A wire network of seven cells at flux 2/5 per square

1 · · 2 ·
3 3 4 4 5
3 3 6 4 ·
7 · 6 6 ·

Equal digits mark the unit squares of one cell, and thin wires follow the cells' outlines. With f = 2/5 flux quanta per square, bound the lowest eigenvalue λ of (−i d/ds − a)², where a is the vector potential along a wire and junctions are Kirchhoff. In a superconductor, λ sets the Little–Parks shift of Tc.

Bounds are rounded outwards (lower ones down, upper ones up). Percentages come from the printed bounds.

From the picture's lower left corner, the junctions are at A(0, 3), B(1, 3), C(2, 3), D(3, 3), E(4, 3), F(2, 2), G(4, 2), H(0, 1), I(1, 1), J(2, 1), K(4, 1). A ring of length P whose flux is δ from an integer costs at least (2πδ/P)². Share out each wire's kinetic energy among rings:

cells enclosed | wires | P | flux | level | share | share×level ≥
1 | AB AB′ | 4 | 2/5 | π²/25 | 1/10 | 0.0394
2 | DE DE′ | 4 | 2/5 | π²/25 | 1/10 | 0.0394
3 | AB AH BC CF FJ HI IJ | 8 | 8/5 | π²/100 | 3/10 | 0.0296
5 | EG EG′ | 4 | 2/5 | π²/25 | 1/10 | 0.0394
6 | FJ FK JK | 8 | 6/5 | π²/400 | 2/5 | 0.0098
7 | HI HI′ | 4 | 2/5 | π²/25 | 1/10 | 0.0394
4, 5 | CD CF DE EG′ FK GK | 10 | 8/5 | 4π²/625 | 2/5 | 0.0252
4, 6 | CD CF DE EG FJ GK JK | 10 | 12/5 | 4π²/625 | 3/10 | 0.0189
2, 3, 4, 6 | AB AH BC CD DE′ EG GK HI IJ JK | 16 | 22/5 | π²/400 | 3/10 | 0.0074

No wire's shares may exceed 1 in all, and each wire collects share×level from every ring through it. The phase θ is for later.

wire | cells beside it | ℓ | θ = 2πf∫x dy | share used | cost per probability
AB | 1, 3 | 1 | 0 | 7/10 | 0.0394 + 0.0296 + 0.0074 = 0.0764
AB′ | 1 | 3 | −4π/5 | 1/10 | 0.0394
AH | 3 | 2 | 0 | 3/5 | 0.0296 + 0.0074 = 0.0370
BC | 3 | 1 | 0 | 3/5 | 0.0296 + 0.0074 = 0.0370
CD | 4 | 1 | 0 | 1 | 0.0252 + 0.0189 + 0.0074 = 0.0515
CF | 3, 4 | 1 | −8π/5 | 1 | 0.0296 + 0.0252 + 0.0189 = 0.0737
DE | 2, 4 | 1 | 0 | 4/5 | 0.0394 + 0.0252 + 0.0189 = 0.0835
DE′ | 2 | 3 | −4π/5 | 2/5 | 0.0394 + 0.0074 = 0.0468
EG | 4, 5 | 1 | −16π/5 | 7/10 | 0.0394 + 0.0189 + 0.0074 = 0.0657
EG′ | 5 | 3 | −4π | 1/2 | 0.0394 + 0.0252 = 0.0646
FJ | 3, 6 | 1 | −8π/5 | 1 | 0.0296 + 0.0098 + 0.0189 = 0.0583
FK | 4, 6 | 3 | −12π/5 | 4/5 | 0.0098 + 0.0252 = 0.0350
GK | 4 | 1 | −16π/5 | 1 | 0.0252 + 0.0189 + 0.0074 = 0.0515
HI | 3, 7 | 1 | 0 | 7/10 | 0.0296 + 0.0394 + 0.0074 = 0.0764
HI′ | 7 | 3 | 4π/5 | 1/10 | 0.0394
IJ | 3 | 1 | 0 | 3/5 | 0.0296 + 0.0074 = 0.0370
JK | 6 | 4 | 8π/5 | 1 | 0.0098 + 0.0189 + 0.0074 = 0.0361

The cheapest wire bounds the whole, so λ ≥ 0.0350, set by FK. From above, London's trial state has constant modulus. If its phase winds (0, 0, 2, 1, 0, 1, 0) times around the cells, its loop currents 2πj obey Kirchhoff's equations, with lengths as resistances and winding − flux as the source:

4j₁ − j₃ = −2/5
4j₂ − j₄ = −2/5
−j₁ + 8j₃ − j₄ − j₆ − j₇ = 2 − 8/5
−j₂ − j₃ + 8j₄ − j₅ − 3j₆ = 1 − 6/5
−j₄ + 4j₅ = −2/5
−j₃ − 3j₄ + 8j₆ = 1 − 6/5
−j₃ + 4j₇ = −2/5

Thus j ≈ (−0.0974, −0.1181, 0.0102, −0.0723, −0.1181, −0.0508, −0.0974), and Σj×(right side) ≈ 0.2011. Times 4π², over the total length 31, this gives λ ≤ 0.2562. The windings (0, 0, 2, 2, 0, 1, 0) give the next-lowest value, 0.2802.

Solving on each wire gives an exact count. The levels below k² number Σ⌊kℓ/π⌋ plus the negative pivots of the Hermitian matrix with diagonal Σ cot kℓ and off-diagonals −Σexp(iθ)/sin kℓ.

Here every kℓ is below π, so only the pivots count.

k | pivots, A to K | count
0.3759 | 4.08, 4.62, 5.99, 4.30, 5.14, 3.89, 4.80, 3.39, 4.43, 1.57, 0.0020 | 0
0.376 | 4.08, 4.62, 5.99, 4.30, 5.14, 3.89, 4.80, 3.39, 4.43, 1.57, −0.00053 | 1

The count gives 0.141300 ≤ λ ≤ 0.141376. The rings reach 25% of that upper bound, and London's exceeds it by 81%.

The three methods at this and other fields:

flux f | rings' bound, best shares | λ | London's bound | windings
1/16 | 0.0240 | 0.0492 to 0.0493 | 0.0515 | (0, 0, 0, 0, 0, 0, 0)
1/8 | 0.0425 | 0.0916 to 0.0917 | 0.120 | (0, 0, 1, 1, 0, 0, 0)
3/16 | 0.0385 | 0.0875 to 0.0876 | 0.102 | (0, 0, 1, 1, 0, 0, 0)
1/4 | 0.0385 | 0.0911 to 0.0912 | 0.0995 | (0, 0, 1, 1, 0, 1, 0)
3/8 | 0.0328 | 0.126 to 0.127 | 0.217 | (0, 0, 2, 1, 0, 1, 0)
2/5 | 0.0360 | 0.141300 to 0.141376 | 0.257 | (0, 0, 2, 1, 0, 1, 0)
1/2 | 0.0752 | 0.217 to 0.218 | 0.360 | (0, 0, 2, 2, 0, 1, 1)